Josephson array with an opposing second harmonic on the zigzag chain: moment bootstrap

On the infinite zigzag chain (short bonds join i to i + 1, and long bonds i to i + 2), each site has a phase θ and an integer charge n = −i∂/∂θ. A site has 2 short bonds and 2 long bonds. With θ_ij = θ_i − θ_j,
H = ½ Σ n_i² − ½ Σ_short cos θ_ij + ¼ Σ_short cos 2θ_ij − 0.05 Σ_long cos θ_ij + 0.025 Σ_long cos 2θ_ij.
Bound the ground-state energy per site, e.

Bounds and proved ranges are rounded outwards (lower ends down, upper ends up). Gaps come from the rounded bounds.

A first lower bound is an uncertainty relation. Let C + iS = ½ Σ_short exp i(θ − θ_j) + 0.05 Σ_long exp i(θ − θ_j) around a site, so that C² + S² ≤ 1.21. For A = n − i(1/2)S, A†A ≥ 0 reads n² ≥ ½C − ¼S². Bounding each cos 2θ_ij by ±1, a site's energy is at least ½n² − ½C − 0.275 ≥ (1/8)C² − ¼C − 0.42625, so e ≥ −0.55125.

Trial states give the upper bounds −0.0839 from a mean-field product with |⟨exp iθ⟩| = 0.66; −0.1042 from a product of clusters of 4 sites; −0.1078, −0.1204, −0.1214 and −0.1215 from matrix-product states of bond dimension 2, 4, 8 and 12.

The bootstrap works with the moments of a large periodic lattice's ground state, which stays a ground state when averaged over the space group, complex conjugation, the global phase and (θ, n) → (−θ, −n). Let 1 be a neighbour of site 0 across a short bond and 2 be a neighbour across a long bond, with a prime for another such neighbour, and average over the choices. Products are Weyl-ordered. Then
e = ½⟨n²⟩ − ½⟨cos(θ₀ − θ₁)⟩ − 0.05⟨cos(θ₀ − θ₂)⟩ + ¼⟨cos(2θ₀ − 2θ₁)⟩ + 0.025⟨cos(2θ₀ − 2θ₂)⟩.
Minimizing this under constraints that the ground state obeys gives a lower bound. For any operators O, the matrix ⟨O†O′⟩ is positive (positivity), and ⟨[H, O]⟩ = 0 (stationarity). As no O can lower the energy, the matrix G(O, O′) = ½⟨O†[H, O′] + O′†[H, O]⟩ is positive too (stability). For example,
⟨[H, n₀ exp i(θ₀ − θ₁)]⟩ = −1/4 + ¼⟨cos(θ₀ − θ₁)⟩ − ¼⟨cos(θ₁ − θ₁′)⟩ − 0.05⟨cos(θ₁ − θ₂)⟩ − ⟨n₀n₁ cos(θ₀ − θ₁)⟩ + ⟨n₀² cos(θ₀ − θ₁)⟩ + ¼⟨cos(2θ₀ − 2θ₁)⟩ − ¼⟨cos(3θ₀ − 3θ₁)⟩ + ¼⟨cos(θ₀ + θ₁ − 2θ₁′)⟩ + 0.05⟨cos(θ₀ + θ₁ − 2θ₂)⟩ + ¼⟨cos(2θ₀ − θ₁ − θ₁′)⟩ + 0.05⟨cos(2θ₀ − θ₁ − θ₂)⟩ − ¼⟨cos(3θ₀ − θ₁ − 2θ₁′)⟩ − 0.05⟨cos(3θ₀ − θ₁ − 2θ₂)⟩ = 0
⟨[H, n₀ exp i(θ₀ − θ₂)]⟩ = −0.025 + 0.025⟨cos(θ₀ − θ₂)⟩ − ½⟨cos(θ₁ − θ₂)⟩ − 0.025⟨cos(θ₂ − θ₂′)⟩ − ⟨n₀n₂ cos(θ₀ − θ₂)⟩ + ⟨n₀² cos(θ₀ − θ₂)⟩ + 0.025⟨cos(2θ₀ − 2θ₂)⟩ − 0.025⟨cos(3θ₀ − 3θ₂)⟩ + ½⟨cos(θ₀ − 2θ₁ + θ₂)⟩ + 0.025⟨cos(θ₀ + θ₂ − 2θ₂′)⟩ + ½⟨cos(2θ₀ − θ₁ − θ₂)⟩ + 0.025⟨cos(2θ₀ − θ₂ − θ₂′)⟩ − ½⟨cos(3θ₀ − 2θ₁ − θ₂)⟩ − 0.025⟨cos(3θ₀ − θ₂ − 2θ₂′)⟩ = 0
G(n, n) = ½⟨cos(θ₀ − θ₁)⟩ + 0.05⟨cos(θ₀ − θ₂)⟩ − ⟨cos(2θ₀ − 2θ₁)⟩ − 0.1⟨cos(2θ₀ − 2θ₂)⟩
G(exp(iθ), exp(iθ)) = 1/2
G(n exp(iθ), n exp(iθ)) = 1/8 + (3/2)⟨n²⟩ + ½⟨cos(θ₀ − θ₁)⟩ + 0.05⟨cos(θ₀ − θ₂)⟩ − ⟨cos(2θ₀ − 2θ₁)⟩ − 0.1⟨cos(2θ₀ − 2θ₂)⟩
G(exp(iθ), n exp(iθ)) = 1/4 + ⟨n²⟩

The first rung is positivity for the operators 1, n₀, and n_j and exp ±iθ_0j for the 4 neighbours j of site 0. Later rungs add stationarity and stability, which grow with the moments in use, and these groups of operators (not counting any that the first rung has):
phases (58 operators): exp iθ, exp 2iθ within seven steps
far (42 operators): n and exp iθ_ij on bonds with an end within two steps
two-step (20 operators): exp iθ_ik for two-step paths ijk that contain site 0
doubles (44 operators): exp 2iθ_ij on bonds at site 0, and exp ±i(θ_ji + θ_jk) for paths ijk that contain site 0
kicks (26 operators): exp iθ_i times 1, n_i, n_j or exp iθ_ij on the same bonds
currents (16 operators): n_i exp ±iθ_ij there
Each dual certificate is checked in interval arithmetic. Its residual is controlled by a priori bounds from ⟨n²⟩ ≤ 1.7, which holds because e is at most the energy of n = 0.

Each row keeps the earlier constraints. Where there was a choice, the first column shows the gap that each candidate would leave, and the best was taken. Gaps to −0.1215 are relative to the best trial state's gain over the state n = 0, which is 0.1215.
gap if added | added | moments | largest matrix | e ≥ | gap | seconds (other candidates excluded)
– | first rung | 15 | 14 | −0.3690 | 204% | 0.02
phases 184%, far 202%, two-step 200%, doubles 39%, kicks 38%, currents 43%, stationarity 204%, stability 204% | kicks | 50 | 26 | −0.1679 | 38% | 0.03
phases 35%, far 37%, two-step 37%, doubles 37%, currents 38%, stationarity 32%, stability 34% | stationarity | 50 | 26 | −0.1608 | 32% | 0.03
phases 30%, far 31%, two-step 31%, doubles 32%, currents 32%, stability 30% | stability | 235 | 26 | −0.1577 | 30% | 0.09
phases 28%, far 28%, two-step 29%, doubles 21%, currents 27% | doubles | 377 | 58 | −0.1466 | 21% | 0.3
phases 19%, far 16%, two-step 19%, currents 16% | currents | 719 | 74 | −0.1407 | 16% | 1
phases 14%, far 11%, two-step 13% | far | 1143 | 116 | −0.1349 | 11% | 4
phases 11%, two-step 11% | two-step | 1278 | 130 | −0.1345 | 11% | 5
– | phases | 1824 | 130 | −0.1345 | 11% | 8
The last rung has 129 stationarity equations. Its gap is 23% without doubles, 16% without stability, 16% without currents, 13% without stationarity, 12% without far and still 11% without any one of two-step, phases or kicks.

Some optimal moments of the first and last rungs follow. They are uncertified, and quantities at an optimum use their unrounded values. Extremizing a moment on the last rung, with the energy held below the best trial state's, proves a range for it. A dash marks a first-rung moment that isn't in e, or a range that wasn't calculated.
moment | first rung | last rung | proved range
⟨n²⟩ | 0.06 | 0.24 | 0.14 to 0.32
⟨cos(θ₀ − θ₁)⟩ | 0.34 | 0.48 | 0.37 to 0.53
⟨cos(θ₀ − θ₂)⟩ | 0.29 | 0.39 | 0.20 to 0.48
⟨n₀n₁⟩ | – | −0.085 | –
⟨cos(2θ₀ − 2θ₁)⟩ | −0.769 | 0.023 | –
At the last optimum, G(exp(iθ), n exp(iθ))² ≤ G(exp(iθ), exp(iθ)) G(n exp(iθ), n exp(iθ)) reads 0.490² ≤ 0.500 × 0.721. In all, −0.1345 ≤ e ≤ −0.1215. Fitted to the last rung's moments, the operator A ≈ n₀ − 0.39i Σ_short sin θ_0j − 0.14i Σ_long sin θ_0j + 0.17i Σ_short sin 2θ_0j + 0.037i Σ_long sin 2θ_0j has ⟨A†A⟩ = 0.0055 before rounding, against 0.24 for its first term alone, so its square is a nearly tight constraint.

With kicks, stationarity, stability, doubles and currents added, at other Josephson couplings:
factor | e ≥ | trial state's e | ⟨n²⟩
1/4 | −0.00868 | −0.00828 | 0.014 to 0.026
1/2 | −0.0363 | −0.0324 | 0.048 to 0.135
2 | −0.420 | −0.392 | 0.29 to 0.47
4 | −1.040 | −1.010 | 0.43 to 0.59